Bounds on the lowest ²Σu⁺ and ⁴Πg levels of Li₂H₂⁵⁺ (line, R = 0.8 bohr)

Three electrons move in the continuum around fixed nuclei: H(1), Li(1), Li(2) and H(2) lie on a line in that order, with spacing R, where R = 0.8. In atomic units Ĥ = h₁ + h₂ + h₃ + 1/r₁₂ + 1/r₁₃ + 1/r₂₃, with h = −∇²/2 − 1/r_H(1) − 3/r_Li(1) − 3/r_Li(2) − 1/r_H(2). Energies omit the nuclear repulsion, 2·3/0.8 + 9/0.8 + 2·3/1.6 + 1/2.4 ≈ 22.917. The point group is D∞h, of whose rotations about the z axis only multiples of 45° are used to sort the states. In each of the sectors ²Σu⁺ (transforming like z) and ⁴Πg (transforming like xz), the levels are E₀ ≤ E₁ ≤ …, with each multiplet counted once. Enclose E₀.

Bounds are rounded outwards (lower ones and ρ down, upper ones up). Percentage gaps come from the printed numbers.

The simplest bound unites the centres. With the hydrogen-like g_A = −∇²/2 − 8/r_A, h = (1/8)g_H(1) + (3/8)g_Li(1) + (3/8)g_Li(2) + (1/8)g_H(2), so dropping the repulsion and filling each g's shells gives at least −72 for doublets (1s² 2s) and −48 for quartets (1s 2s 2p). The states of h below −1.58 are counted by the eigenvalues above 1 of its Birman–Schwinger kernel. Expanding that in 2024 Sturmians, with a bound on the rest, shows that eigenvalue number 30 is at most 0.971, so there are only 29: 5×σg + 4×σu + 4×πu + 2×πg + 2×δg + δu + φu. Gaussian orbitals |i⟩ approximate those, and 2×σg + σu + πg + πu more allow for correlation. Bounds on their residuals prove h ≥ Σ eᵢ|i⟩⟨i| − 1.58(1 − P), where P projects on all 36. These are the main ones used below, with their radius about the centre of charge, their mean inverse distance from each kind of centre (which shows where they sit) and their e:

orbital | √⟨r²⟩ | ⟨1/r_H(1)⟩ | ⟨1/r_Li(1)⟩ | e
1σg | 0.574 | 0.90 | 2.33 | −10.897
1σu | 0.762 | 1.03 | 2.16 | −8.218
1πu | 1.05 | 0.73 | 1.13 | −5.144
2σg | 1.37 | 1.10 | 1.01 | −4.827
2σu | 1.6 | 0.96 | 1.01 | −3.917
1πg | 1.5 | 0.73 | 0.82 | −3.423
1δg | 1.7 | 0.55 | 0.68 | −2.936
2πu | 2.2 | 0.49 | 0.62 | −2.683
3σu | 2.3 | 0.68 | 0.56 | −2.290
3πu | 2.3 | 0.54 | 0.52 | −2.088
4πu | 3.8 | 0.32 | 0.38 | −1.623

Without repulsion a configuration has its bare energy, the sum of its e. Bazley's projection restores part of the repulsion: by Cauchy–Schwarz, 1/r₁₂ is at least the operator that is (Q r₁₂ Q)⁻¹ on a set Q of orbital pairs and 0 elsewhere. One use of it is to split Ĥ into pairs, as half the sum of hᵢ + hⱼ + 2/rᵢⱼ. Each term is then above −17.079 (³Σu⁺) as a triplet and −18.755 (¹Σg⁺) as a singlet. That gives (3/4)(−17.079 − 18.755) ≥ −26.876 for doublets, which have on average 3/2 pairs of each kind, and (3/2)(−17.079) ≥ −25.619 for quartets, whose three pairs are all triplets. With the three projected repulsions kept together, a state with an electron outside P is only known to lie above the other two electrons' bound plus that electron's −1.58. That is a ceiling on the bounds, at −20.212 − 1.58 = −21.792 for doublets and −18.081 − 1.58 = −19.661 for quartets. With all pairs in Q, the sectors with the lowest bounds are:

sector | lowest configuration | bare | configurations | E₀ ≥
²Σu⁺ | (1σg)² 1σu | −10.897 − 10.897 − 8.218 = −30.012 | 840 | −26.036
²Σg⁺ | 1σg (1σu)² | −10.897 − 8.218 − 8.218 = −27.333 | 863 | −23.685
²Πu | (1σg)² 1πu | −10.897 − 10.897 − 5.144 = −26.938 | 1303 | −23.469
²Πg | (1σg)² 1πg | −10.897 − 10.897 − 3.423 = −25.217 | 1259 | −22.267
²Δg | (1σg)² 1δg | −10.897 − 10.897 − 2.936 = −24.730 | 983 | −21.962
⁴Πg | 1σg 1σu 1πu | −10.897 − 8.218 − 5.144 = −24.259 | 598 | −21.423
⁴Σu⁺ | 1σg 1σu 2σg | −10.897 − 8.218 − 4.827 = −23.942 | 358 | −21.367
⁴Σg⁺ | 1σg 1σu 2σu | −10.897 − 8.218 − 3.917 = −23.032 | 342 | −20.636
⁴Πu | 1σg 1σu 1πg | −10.897 − 8.218 − 3.423 = −22.538 | 592 | −20.158
⁴Δu | 1σg 1σu 1δg | −10.897 − 8.218 − 2.936 = −22.051 | 440 | −19.849

The next bare energies in ²Σu⁺ are (1σg)² 2σu at −25.711, (1σg)² 3σu at −24.084 and 1σg 1σu 2σg at −23.942. The next bare energies in ⁴Πg are 1σg 1σu 2πu at −21.798, 1σg 1σu 3πu at −21.203 and 1σg 1σu 4πu at −20.738. With Q limited to pairs of the lowest orbitals (43 s in all), the ceiling and the first two levels' bounds are:

orbitals | ²Σu⁺ ceiling | E₀ ≥ | E₁ ≥ | ⁴Πg ceiling | E₀ ≥ | E₁ ≥
2 | −21.958 | −26.418 | −24.296 | −19.752 | −23.317 | −20.856
4 | −21.946 | −26.405 | −24.284 | −19.752 | −21.645 | −20.856
5 | −21.909 | −26.335 | −24.247 | −19.721 | −21.609 | −20.825
7 | −21.893 | −26.262 | −22.896 | −19.706 | −21.585 | −20.810
13 | −21.887 | −26.249 | −22.888 | −19.704 | −21.529 | −20.213
18 | −21.877 | −26.227 | −22.868 | −19.697 | −21.519 | −19.952
29 | −21.872 | −26.212 | −22.845 | −19.695 | −21.503 | −19.802
31 | −21.828 | −26.127 | −22.759 | −19.670 | −21.477 | −19.776
36 | −21.792 | −26.036 | −22.706 | −19.661 | −21.423 | −19.735

For a normalized ψ of K symmetrized correlated Gaussians, λ = ⟨Ĥ⟩ is an upper bound and r = (Ĥ − λ)ψ is the residual. If λ < ρ ≤ E₁, then (Ĥ − E₀)(Ĥ − ρ) ≥ 0, which gives Temple's E₀ ≥ λ − ‖r‖²/(ρ − λ). Even with half its kinetic energy, h is certified to stay above −15.9. So with T the electrons' kinetic energy and any s > 0, Ĥ + c ≥ (T + s)/2 for c = 47.7 + s/2. Dividing the product by Ĥ + c discounts the residual's short wavelengths, and gives the weighted bound E₀ ≥ λ − μ(ρ + c)/(ρ − λ) for a certified μ ≥ 2⟨r|(T + s)⁻¹|r⟩. Both norms are rounded up far enough to cover the rounding of λ.

²Σu⁺ has ρ = −22.706, s = 10 and c = 52.7:

K | λ | ‖r‖² | μ | Temple's bound | weighted bound | seconds
2 | −25.212 | 68.1 | 0.820 | −52.4 | −35.027 | 0.2
4 | −25.508 | 48.3 | 0.422 | −42.8 | −30.026 | 0.4
8 | −25.696 | 37.5 | 0.209 | −38.3 | −27.793 | 0.7
16 | −25.780 | 25.9 | 0.0799 | −34.21 | −26.560 | 1.8
32 | −25.809 | 15.6 | 0.0263 | −30.84 | −26.064 | 4.8
64 | −25.8198 | 8.00 | 0.00646 | −28.39 | −25.8821 | 22
128 | −25.8219 | 4.28 | 0.00140 | −27.20 | −25.8354 | 82

In the last row ρ − λ = 3.1159, so the weighted bound subtracts 0.00140·29.994/3.1159 ≤ 0.0135.

⁴Πg has ρ = −19.735, s = 10 and c = 52.7 (its Gaussians also reach ⁴Φg, which Bazley's bound puts above −19.661):

K | λ | ‖r‖² | μ | Temple's bound | weighted bound | seconds
2 | −20.967 | 50.4 | 0.537 | −61.9 | −35.336 | 0.4
4 | −21.174 | 35.8 | 0.258 | −46.1 | −27.085 | 0.7
8 | −21.291 | 27.5 | 0.122 | −39.0 | −23.876 | 1.8
16 | −21.338 | 18.5 | 0.0447 | −32.9 | −22.258 | 5.3
32 | −21.356 | 9.86 | 0.0128 | −27.44 | −21.617 | 14
64 | −21.3612 | 5.05 | 0.00365 | −24.47 | −21.4352 | 48
128 | −21.3625 | 2.62 | 0.000880 | −22.98 | −21.3804 | 170

In the last row ρ − λ = 1.6275, so the weighted bound subtracts 0.000880·32.965/1.6275 ≤ 0.0179.

Here are the lower bounds together. In brackets is each one's gap to the best upper bound, relative to the ionization energy (the ion's ground energy, from a separate trial function, less this level's upper bound: −20.110 + 25.821 = 5.711 for ²Σu⁺) and the mean electron repulsion (2.743 for ⁴Πg).

method | ²Σu⁺ | ⁴Πg
united centres | −72 (809%) | −48 (971%)
bare | −30.012 (73%) | −24.259 (106%)
pairs | −26.876 (18%) | −25.619 (155%)
Bazley, 36 orbitals | −26.036 (3.7%) | −21.423 (2.2%)
Temple | −27.20 (24%) | −22.98 (59%)
weighted | −25.8354 (0.24%) | −21.3804 (0.65%)
E₀ ∈ | [−25.8354, −25.8219] | [−21.3804, −21.3625]

⁴Πg − ²Σu⁺ is in [4.4415, 4.4729], and the first row whose bound on ⁴Πg proves that order is "bare". Adding at least 22.916 for the centres puts ²Σu⁺ above −2.920, at least 8.802 above separated ground-state Li⁺ + Li²⁺ + H⁺ + H⁺ (at most −(3 − 5/16)² − 9/2 ≤ −11.722, by a screened 1s² trial function). Adding at least 22.916 for the centres puts ⁴Πg above 1.535, at least 11.035 above separated ground-state Li²⁺ + Li²⁺ + H + H⁺ (−9/2 − 9/2 − 1/2 = −9.5). The lowest doublet is ²Σu⁺, as the same methods give ²Σg⁺ ≥ −23.685, ²Πu ≥ −23.469, ²Πg ≥ −22.267 and at least −21.962 in every other sector. With only ⁴Σu⁺ ≥ −21.367 from Bazley's projection, this does not prove ⁴Πg to be the lowest quartet. The last trial functions have these means, which are not bounds (Σ runs over the electrons or their pairs, and equivalent centres are averaged):

state | kinetic energy | r₁₂ | Σ1/rᵢⱼ | Σ1/r_H(1) | Σ1/r_Li(1)
²Σu⁺ | 14.120 | 0.986 | 3.939 | 2.870 | 6.357
⁴Πg | 13.086 | 1.28 | 2.743 | 2.649 | 5.316